A moment bootstrap for the Hubbard model on the frustrated diamond chain at n = 1

Spin-½ electrons move on an infinite one-dimensional lattice with sites A, B and C in each cell. Each cell's bonds, with the far end's cell offset in brackets, are of two types:
  α (sides): A–B, A–C, B–A(1), C–A(1), with t = 1
  β (short diagonals): B–C, with t = 0.3
Coordination numbers are 4 for A, and 3 for B and C.

  H = −Σ_bonds t T_ij + Σ_sites U d_i,

with T_ij = Σ_σ (c†_iσ c_jσ + h.c.), n_i = n_i↑ + n_i↓ and d_i = n_i↑ n_i↓. Here U = 8. There is n = 1 electron per site, and e is the ground-state energy per site. Which families of operators raise the lower bound on e most?

Bounds on e are rounded outwards (lower ones down, upper ones up). Gaps and percentages come from the rounded bounds.

For any operators O_a, the matrix ⟨O_a† O_b⟩ is positive semidefinite. The expectation values (moments) of a ground state averaged over the symmetries of H obey this. So the least energy of all symmetric moments that do, and that have the given density, is a lower bound, which a sum of squares certifies. Sites are named by position, so B1 is site B of cell 1. The equations of motion
  [c↑(A1), H] = −[c↑(B0) + c↑(C0) + c↑(B1) + c↑(C1)] + 8 n↓(A1) c↑(A1),
  [c↑(B0), H] = −[c↑(A0) + c↑(A1)] + 8 n↓(B0) c↑(B0) − 0.3 c↑(C0)
suggest which O to try.

Positive density matrices on single bonds, kept throughout, give e ≥ −1.4954. At that optimum the amplitudes g = ⟨c†_i↑ c_j↑⟩ around site A have Σg² = 4 × 0.41005² ≈ 0.673, above Pauli's limit ⟨n↑⟩(1 − ⟨n↑⟩) = 0.500 × 0.500 ≈ 0.250. Operators are taken from windows: those of radius 0 to 4, counted in bonds, around the sites A0 B0 hold 2, 6, 9, 12 and 15 sites. Taking as O every c_i and c†_i in the largest window gives −1.0243. That optimum has Σg² = 4 × 0.2195² ≈ 0.193. The site is empty, spin up, spin down or doubly occupied with probabilities 0.025, 0.475, 0.475 and 0.025, for which Cauchy–Schwarz allows 0.475(√0.025 + √0.025)² ≈ 0.048, so no state has these moments. Adding b_iσ = (2n_i,−σ − 1)c_iσ gives −0.4799. With windows of radius 0, 1, 2, 3 and 4 this bound is −1.4954, −0.5029, −0.4823, −0.4801 and −0.4799.

Upper bounds come from trial states. Uncorrelated sites, filled at random so as to minimize just the on-site terms, have energy 0. A Hartree–Fock state (local spins up to 0.47, a net spin of 0.17 per site) gives e ≤ −0.3187. Matrix-product states of bond dimension 16 and 40 give e ≤ −0.3722 and −0.3725, the last with Sᶻ = 1/2 per cell. A gap is the distance from a lower bound to −0.3725, relative to the energy 0.3725 gained over the uncorrelated sites.

Each round now tries every remaining family and keeps the best. One-site operators fill the window of radius 2, and the others that of radius 1, which has 8 bonds. Here a pair i, j is a bond; l is two bonds from i; ñ_i = n_i − 1; S is the spin. Adjoints and all spin components are included. The 4-site ρ is the density matrix of the sites A0 B0 C0 A1. A ground state also has ⟨[H, O]⟩ = 0, which is tried for number-conserving O of low degree whose equation needs no new moments. Each entry is the rise of the rounded lower bound, in percent of the distance 0.1074 from −0.4799 to the upper bound, and 0 stands for anything under 0.05.
family | new moments at first | round 1 | round 2 | round 3 | round 4 | round 5 | round 6
{n_i, n_i², S_i, c†_i c_j} | 110 | 2.7 | 0 | 0 | 0 | 0 | 0
{c_i c_i, c_i c_j} | 44 | 0.1 | 0 | 0 | 0 | 0 | 0
ñ_i c_j | 117 | 18.6 | 1.2 | 0.7 | 0.7 | 0.4 | 0.4
S_i c_j | 137 | 65.3 | kept | kept | kept | kept | kept
c†_i c_j c_j | 120 | 3.3 | 0.8 | 0.6 | 0.7 | 0.5 | kept
S_i S_j | 25 | 0 | 0 | 0 | 0 | 0 | 0
S_i b_j | 137 | 49.7 | 10.9 | kept | kept | kept | kept
ñ_i b_j | 117 | 16.3 | 0.4 | 0.3 | 0.5 | 0.2 | 0.2
S_i c_l | 108 | 6.2 | 4.7 | 6.1 | kept | kept | kept
4-site ρ | 283 | 10.5 | 2.0 | 4.2 | 2.1 | kept | kept
⟨[H, O]⟩ = 0 | 0 | 0.1 | 0 | 0 | 0.2 | 0.1 | 0.1
Once S_i b_j is in, the gain from 4-site ρ grows from 2.0% to 4.2%. Most of what S_i b_j offered in round 1 is also supplied by S_i c_j. Most of what ñ_i c_j offered in round 1 is also supplied by S_i c_j.

In the ladder each row adds to those above it. The last columns are some uncertified means at one optimum. Sums and limits use their unrounded values.
added | moments | largest matrix | seconds for this solve alone | lower bound | gap | d_i on A | d_i on B and C | T_ij on α | S_i·S_j on α | S_i·S_j on β | Σg² | its Cauchy–Schwarz limit
bonds only | 22 | 4 | <0.1 | −1.4954 | 301% | 0.107 | 0.107 | 1.640 | −0.590 | −0.590 | 0.673 | 0.168
c_i | 38 | 15 | <0.1 | −1.0243 | 175% | 0.025 | 0.025 | 0.878 | −0.712 | −0.581 | 0.193 | 0.048
b_i | 74 | 30 | <0.1 | −0.4799 | 29% | 0.053 | 0.037 | 0.596 | −0.523 | −0.642 | 0.089 | 0.094
S_i c_j | 211 | 46 | <0.1 | −0.4098 | 10% | 0.057 | 0.035 | 0.560 | −0.319 | 0.213 | 0.078 | 0.107
S_i b_j | 413 | 62 | 0.4 | −0.3981 | 6.9% | 0.057 | 0.036 | 0.554 | −0.319 | 0.215 | 0.077 | 0.107
S_i c_l | 572 | 72 | 0.5 | −0.3915 | 5.1% | 0.057 | 0.035 | 0.547 | −0.312 | 0.214 | 0.075 | 0.106
4-site ρ | 805 | 72 | 1 | −0.3892 | 4.5% | 0.056 | 0.035 | 0.542 | −0.315 | 0.217 | 0.074 | 0.105
c†_i c_j c_j | 990 | 88 | 2 | −0.3887 | 4.3% | 0.056 | 0.035 | 0.541 | −0.315 | 0.218 | 0.073 | 0.105
ñ_i c_j | 1210 | 104 | 3 | −0.3883 | 4.2% | 0.056 | 0.034 | 0.541 | −0.315 | 0.218 | 0.073 | 0.105
all the others at once | 1566 | 120 | 4 | −0.3874 | 4.0% | 0.056 | 0.034 | 0.539 | −0.314 | 0.218 | 0.073 | 0.105
A spin with four neighbours has Σ_j S_i·S_j ≥ −1.5. In the row 'b_i', site A holds a spin with probability 0.895, which allows −1.343, yet the sum is −2.090. The later rows respect this to 0.01 at that site.

From the bound −0.3883 after round 6, leaving out b_i costs 0.0425; c_i costs 0.0406; S_i c_j costs 0.0111; S_i b_j costs 0.0088; S_i c_l costs 0.0041; 4-site ρ costs 0.0020; c†_i c_j c_j costs 0.0005; ñ_i c_j costs 0.0004.

The gap 0.0149 of the best bound splits among the terms of H by the difference of their uncertified means:
term | coefficient per site | mean in the bound | in the best trial state | part of the gap
d_i on A | 8/3 | 0.05601 | 0.05275 | −0.00869
d_i on B and C | 16/3 | 0.03421 | 0.03210 | −0.01125
T_ij on α bonds | −4/3 | 0.53884 | 0.51279 | 0.03473
T_ij on β bonds | −0.1 | 0.00744 | 0.00685 | 0.00006
These approximate parts add up to 0.01485.

Result: −0.3874 ≤ e ≤ −0.3725, a gap of 4.0%. The best mean-field energy found, −0.3187, is too high by 0.0538 to 0.0687.